15 spin-polarized fermions on Haldane's sphere at 2l = 23 with Gaussian repulsion in the n = 1 level

N = 15 spin-polarized fermions share the 24 orbitals of one Landau level on a sphere, a finite shell with l = 23/2. That is one flux quantum above the value 2l = (5/3) N − 3 of the Read–Rezayi ν = 3/5 state. With n_m the number of pairs of angular momentum 2l − m (m odd), and Haldane's pseudopotentials V_m as coefficients,
H = 0.139 n₁ + 0.073 n₃ + 0.024 n₅ + 0.006 n₇ + 0.001 n₉.
These are the rounded values for exp(−r²/2) in the n = 1 Landau level, with r the chord in magnetic lengths ℓ and radius √(21/2). There is no neutralizing background. Bound the ground-state energy E.

Bounds are rounded outwards (lower ones down, upper ones up), and the certificate's constant down. Gaps come from the printed numbers, and the shares of the excess are rounded to sum to 100%.

The 12 numbers n_m ≥ 0 sum to 105. Spread evenly over the pair states they give 3.942, the mean energy of all 1,307,504 states. The occupations 011111110000001111111100 of the L_z orbitals give E ≤ 3.575. An unrestricted determinant (0.2 s) gives E ≤ 3.552. The best vector in 30,441 occupation states (9 s) gives E ≤ 3.476. Gaps to the best upper bound are given as shares of the 0.466 gained below that mean.

Minimizing ⟨H⟩ over mean n_m, under conditions that every state obeys, bounds E from below. The rank-k density multipole has the square G_k = 15 + 2 Σ R_k(m) n_m ≥ 0, where the 6j symbol in R_k(m) = 24(−1)^m{23/2 23/2 23−m; 23/2 23/2 k} makes it a polynomial in x = (23 − m)(24 − m)/287.5 − 1: R₁ = x, R₂ = (1725 x² + 6 x − 575)/1144. The nine holes form h_m = n_m − (1/4) w_m ≥ 0 pairs in a channel of w_m states, so n₁ ≥ 45/4, n₃ ≥ 41/4, n₅ ≥ 37/4 and so on.
With G₁ alone, the minimum 0.587 has n₇ ≈ 96.47 and n₉ ≈ 8.53, where R₁ ≈ −0.054, −0.270 and G₁ = 0. Dually, with rounded multipliers, every V_m ≥ 0.0072 + 0.0232 R₁, and Σ R_k n_m ≥ −7.5, so E ≥ 105·0.0072 − 7.5·0.0232 ≥ 0.582.
With G₁ and G₂ alone, the minimum 2.386 has n₁ ≈ 4.05, n₅ ≈ 75.97 and n₂₃ ≈ 24.98, where R₂ ≈ 0.372, −0.447, 1.000 and G₁ = G₂ = 0. Dually, again with rounded multipliers, every V_m ≥ 0.0349 + 0.1034 R₁ + 0.0684 R₂, so E ≥ 105·0.0349 − 7.5·0.1718 ≥ 2.376.
With G₁, …, G₃ alone, the minimum 3.216 has n₁ ≈ 15.71, n₅ ≈ 39.22, n₇ ≈ 15.32 and n₁₅ ≈ 34.75, where R₃ ≈ −0.026, −0.279, 0.073, 0.079 and G₁ = G₂ = G₃ = 0.
With G₁, …, G₆ alone, the minimum 3.233 has n₁ ≈ 14.69, n₅ ≈ 49.67, n₁₃ ≈ 22.22, n₁₅ ≈ 16.23 and n₂₃ ≈ 2.20, where R₆ ≈ −0.451, −0.046, 0.158, −0.266, 1.000 and G₁ = G₂ = G₃ = G₆ = 0.
Each row gives the bound, and the multipole that its minimum violates most, both from unrounded n_m.
conditions | E ≥ | gap | worst multipole | time
G_k, k ≤ 1 | 0.587 | 620% | G₂ = −88 | <1 ms
G_k, k ≤ 2 | 2.386 | 234% | G₇ = −85 | <1 ms
G_k, k ≤ 3 | 3.216 | 56% | G₆ = −31 | 1 ms
G_k, k ≤ 4 | 3.216 | 56% | G₆ = −31 | 1 ms
G_k, k ≤ 5 | 3.216 | 56% | G₆ = −31 | 1 ms
G_k, k ≤ 6 | 3.233 | 52% | G₇ = −46 | 2 ms
G_k, k ≤ 8 | 3.299 | 38% | G₁₃ = −28 | 3 ms
G_k, k ≤ 10 | 3.303 | 37% | G₁₂ = −17 | 4 ms
G_k, k ≤ 12 | 3.304 | 37% | G₁₃ = −20 | 5 ms
G_k, k ≤ 16 | 3.309 | 36% | G₁₈ = −3.7 | 7 ms
G_k, k ≤ 20 | 3.310 | 36% | all ≥ 0 | 9 ms
all G_k, holes | 3.345 | 28% | all ≥ 0 | 20 ms
Onsager's choice, subtracting the potential's own multipole expansion, gives 3.232 (gap 52%).

A rounded certificate for the full linear program subtracts
0.04642 G₁ + 0.03481 G₂ + 0.01149 G₃ + 0.00115 G₆ + 0.00069 G₇ + 0.00011 G₁₃ + 0.00021 G₁₄ + 0.00736 h₃ + 0.00017 h₉ + 0.00046 h₂₁ + 0.00039 h₂₃
from H, leaving the constant −1.345855 and pair energies ≥ 0.044663. So E ≥ 105·0.044663 − 1.345855 ≥ 3.343. The best trial state's excess of 0.133 over that sits, by unrounded values, in h₃ (34%), G₃ (27%), G₂ (19%), G₆ (8%), G₁ (6%) and G₇ (4%), with the other 2% in smaller terms. The unrounded certificate, which isn't printed, proves the stronger 3.345.

For cubic O, O†O + OO† has no three-body part, so it constrains the n_m too. Its positivity for O = a†a†a† (T1: 30 blocks up to 4×4, 60 ms) gives 3.347 (gap 28%). Adding O = a†a†a (T2: 34 blocks up to 12×12, 0.2 s) gives 3.421 (gap 12%). In all, 3.421 ≤ E ≤ 3.476, with the lower bound from the run with T2, whose own certificate isn't printed.

The mean n_m for m ≤ 19 at each optimum, and the structure factor from all the unrounded n_m (uncertified):
m | x | spread evenly | linear program | + T1, T2 | best trial
1 | 0.76 | 17.12 | 13.70 | 14.27 | 12.82
3 | 0.46 | 15.60 | 10.25 | 12.03 | 16.32
5 | 0.19 | 14.08 | 25.21 | 19.17 | 17.31
7 | −0.05 | 12.55 | 13.43 | 14.72 | 12.75
9 | −0.27 | 11.03 | 7.25 | 11.43 | 10.30
11 | −0.46 | 9.51 | 8.50 | 8.68 | 9.26
13 | −0.62 | 7.99 | 7.79 | 6.63 | 8.27
15 | −0.75 | 6.47 | 5.71 | 5.57 | 6.98
17 | −0.85 | 4.95 | 7.35 | 5.05 | 5.33
19 | −0.93 | 3.42 | 4.30 | 4.21 | 3.51
G_k/15 for k = 1, …, 12, linear program: 0, 0, 0, 1.06, 1.29, 0, 0, 0.22, 1.13, 0.92, 0.63, 0.49.
+ T1, T2: 0.00, 0.05, 0.16, 1.20, 0.51, 0.32, 0.25, 0.44, 0.68, 0.72, 0.59, 0.42.
Best trial: 0.01, 0.05, 0.21, 0.60, 0.91, 0.60, 0.49, 0.50, 0.54, 0.50, 0.41, 0.32.

Adding ⟨H⟩ ≤ 3.477 (just above the upper bound) and extremizing each quantity proves that every ground state has 11.25 ≤ ⟨n₁⟩ ≤ 15.58, 10.52 ≤ ⟨n₃⟩ ≤ 20.15, 1.73 ≤ ⟨G₅⟩ ≤ 21.04 and G₁ ≤ 1.19. As L(L + 1) = 143.75 G₁, its angular momentum is L ≤ 25/2, out of a possible 135/2.